Four protons and five neutrons in the 0g9/2 shell with a delta force: bounds on the lowest I = 5/2, T = 1/2 level

Four protons and five neutrons occupy one j = 9/2 orbit, a finite basis of 20 states, as in the simplest model of ⁸⁹Ru on a ⁸⁰Zr core. In MeV,
H = −2 n₀ − 1.55 n₁ − 0.48 n₂ − 0.67 n₃ − 0.25 n₄ − 0.55 n₅ − 0.15 n₆ − 0.6 n₇ − 0.08 n₈ − 1.09 n₉,
where n_J counts the pairs of angular momentum J = 0, …, 9 (isospin 1 for even J, 0 for odd). The pair energies are those of an attractive contact force whose spin-triplet strength is 1.5 times its singlet strength, scaled and rounded. Bound E, the lowest of the 80 levels with total spin I = 5/2 and isospin T = 1/2.

After allowing for any numerical error, bounds are rounded outwards (lower ones down, upper ones up), and the certificate's collected terms down. Gaps and percentages come from the printed numbers.

⟨H⟩ depends only on the mean n_J ≥ 0, so minimizing it under any conditions that every state obeys bounds E from below. There are 9·8/2 = 36 pairs, so E ≥ 36·(−2) = −72. Written as a sum over pairs, T² fixes Y = n₀ + n₂ + n₄ + n₆ + n₈ at T(T + 1)/2 + 3·9·7/8 = 24. Likewise I² fixes X = 2 n₁ + 6 n₂ + 12 n₃ + 20 n₄ + 30 n₅ + 42 n₆ + 56 n₇ + 72 n₈ + 90 n₉ at I(I + 1) + 9·7·j(j + 1) = 35/4 + 6237/4 = 1568. These sum rules give −48.07, at n₀ = 155/9, n₈ = 61/9 and n₉ = 12.

The square of the rank-k multipole operator (k = 2, …, 9) can't be negative. Recoupled into pairs, it is G_k = 9 + 2 Σ R_k(J) n_J ≥ 0, with R_k(J) = −10(−1)^J{9/2 9/2 J; 9/2 9/2 k} (a 6j symbol). The isovector one (k ≥ 1) is G′_k = 27 + 2 (Σ_(J even) − 3 Σ_(J odd)) R_k(J) n_J ≥ 0. The SO(5) quasi-spin Casimir gives n₀ = [(9 − v)(17 − v)/4 + t(t + 1) − 3/4]/10 at seniority v and reduced isospin t. State counting allows (v, t) = (3, 3/2), (3, 1/2), (5, 5/2), (5, 3/2) and (5, 1/2), with n₀ = 12/5, 21/10, 2, 3/2 and 6/5, and three more, down to 0, so n₀ ≤ 12/5.

Of these 18 inequalities the minimum violates ten. Each step imposes the violated one that raises the bound most. Only the closest runners-up are named, and bounds come from the unrounded minima.
1. Imposing n₀ ≤ 12/5 gives E ≥ −26.08, at n₀ = 12/5, n₂ ≈ 16.17, n₈ ≈ 5.43 and n₉ = 12. In its place, G₅ (which was −28) would give −32.71, G₇ (which was −26) would give −35.62 and G₉ (which was −25) would give −36.31.
2. G₃ = 9 − (6006 n₀ + 4550 n₁ + 2093 n₂ − 555 n₃ − 2429 n₄ − 2709 n₅ − 1120 n₆ + 1568 n₇ + 2940 n₈ − 1764 n₉)/3003 is −5.34 there. Imposing G₃ ≥ 0 gives E ≥ −25.59, at n₀ = 12/5, n₂ ≈ 14.19, n₆ ≈ 4.36, n₈ ≈ 3.05 and n₉ = 12. In its place, G₉ (which was −13) would give −25.76, G′₁ (which was −60) would give −25.77 and G′₃ (which was −16) would give −25.89.
3. G′₁ = 27 − (198 n₀ − 570 n₁ + 174 n₂ − 450 n₃ + 118 n₄ − 234 n₅ + 30 n₆ + 78 n₇ − 90 n₈ + 486 n₉)/99 is −60.2 there. Imposing G′₁ ≥ 0 gives E ≥ −24.32, at n₀ = 12/5, n₁ ≈ 4.23, n₂ ≈ 4.65, n₆ ≈ 12.93, n₈ ≈ 4.02 and n₉ ≈ 7.77. In its place, G₉ (which was −11) would give −24.75.
4. G′₂ = 27 + (66 n₀ − 174 n₁ + 43 n₂ − 69 n₃ + n₄ + 57 n₅ − 32 n₆ + 96 n₇ − 12 n₈ − 108 n₉)/33 is −23.9 there. Imposing G′₂ ≥ 0 gives E ≥ −22.85, at n₀ = 12/5, n₁ ≈ 2.80, n₂ ≈ 4.41, n₄ ≈ 7.76, n₅ ≈ 2.10, n₈ ≈ 9.43 and n₉ ≈ 7.10. In its place, G′₉ (which was −3.9) would give −23.40.
5. G₅ = 9 − (858 n₀ + 338 n₁ − 247 n₂ − 387 n₃ − 17 n₄ + 339 n₅ + 104 n₆ − 376 n₇ + 204 n₈ − 36 n₉)/429 is −0.71 there. Imposing G₅ ≥ 0 gives E ≥ −22.81, at n₀ = 12/5, n₁ ≈ 2.97, n₂ ≈ 3.74, n₄ ≈ 8.61, n₅ ≈ 1.46, n₇ ≈ 0.702, n₈ ≈ 9.25 and n₉ ≈ 6.87.
Now all 18 hold. For a certificate, subtract the conditions with rounded multipliers, collect terms, and give all 36 pairs the lowest coefficient:
H ≥ H − 1.161 (12/5 − n₀) − 0.1594 G₃ − 0.07021 G′₁ − 0.09301 G′₂ − 0.06046 G₅ − 0.7443 (Y − 24) − 0.007217 (X − 1568)
≥ 20.0073 − 1.1892 n₀ − 1.1892 n₁ − 1.1892 n₂ − 0.9653 n₃ − 1.1892 n₄ − 1.1892 n₅ − 1.1308 n₆ − 1.1892 n₇ − 1.1892 n₈ − 1.1892 n₉
≥ 20.0073 − 36·1.1892 ≥ −22.81.
Leaving out one group at a time, the linear program falls to −24.75 without the G′_k, to −23.73 without seniority and to −23.14 without the odd-rank G_k, and can spare the even-rank G_k.

Trial states in this sector bound E from above. One of greatest G₂, with n_J ≈ 1.44, 1.30, 4.87, 1.77, 5.66, 1.59, 3.88, 1.67, 8.15, 5.67, gives E ≤ −19.11. The best I = 5/2, T = 1/2 vector in 2,886 determinants (0.4 s), with n_J ≈ 2.13, 1.09, 3.48, 1.59, 6.08, 1.87, 4.45, 2.20, 7.85, 5.25, gives E ≤ −19.57. The best vector's excess of 3.24 MeV over −22.81 comes from the certificate's terms (multiplier times value in the unrounded state), led by 0.09301·12.2 for G′₂ (35%), 0.1594·3.46 for G₃ (17%), 0.07021·5.58 for G′₁ (12%), 0.2239·1.59 for n₃ (11%) and 1.161·0.268 for (12/5 − n₀) (10%).

For O of the form a†a†a† (T1) or a†a†a (T2), the three-body terms of O†O + OO† ≥ 0 cancel, which leaves 49 matrix conditions on the n_J, of size ≤ 10. Step 5 violates 32, above all T2 at rank 7/2 and isospin 1/2. That one implies −23 n₀ − 16 n₁ + 26 n₂ + 94 n₃ − 5 n₄ + 18 n₅ + 13 n₆ + 63 n₇ − 8 n₈ − 29 n₉ ≥ 0, where step 5 has −251, and this cut alone gives −22.31. With all 49, a minimum (uncertified) has n_J ≈ 2.40, 1.94, 3.91, 0.95, 5.22, 1.54, 4.60, 1.83, 7.87, 5.74.
conditions | E ≥ | gap | time
sum rules | −48.07 | 645% | <1 ms
linear program | −22.81 | 73% | 2 ms
+ T1 | −22.22 | 60% | 30 ms
+ T2 | −21.15 | 36% | 70 ms
Gaps to the upper bound are shares of the 4.42 MeV of binding below −15.15, the mean energy of all T = 1/2 states. So −21.15 ≤ E ≤ −19.57 MeV, with the lower bound from the T2 row, whose own certificate isn't printed.

For 9 nucleons and I = 5/2, each isospin has its own value of Y, and so its own two lower bounds and upper bound:
T | levels | linear program | + T1, T2 | E ≤
1/2 | 80 | −22.81 | −21.15 | −19.57
3/2 | 66 | −21.33 | −19.49 | −17.87
5/2 | 22 | −18.67 | −16.65 | −15.15
7/2 | 3 | −13.73 | −12.57 | −11.21
This proves that T = 1/2 lies lowest, by at least 0.08 MeV.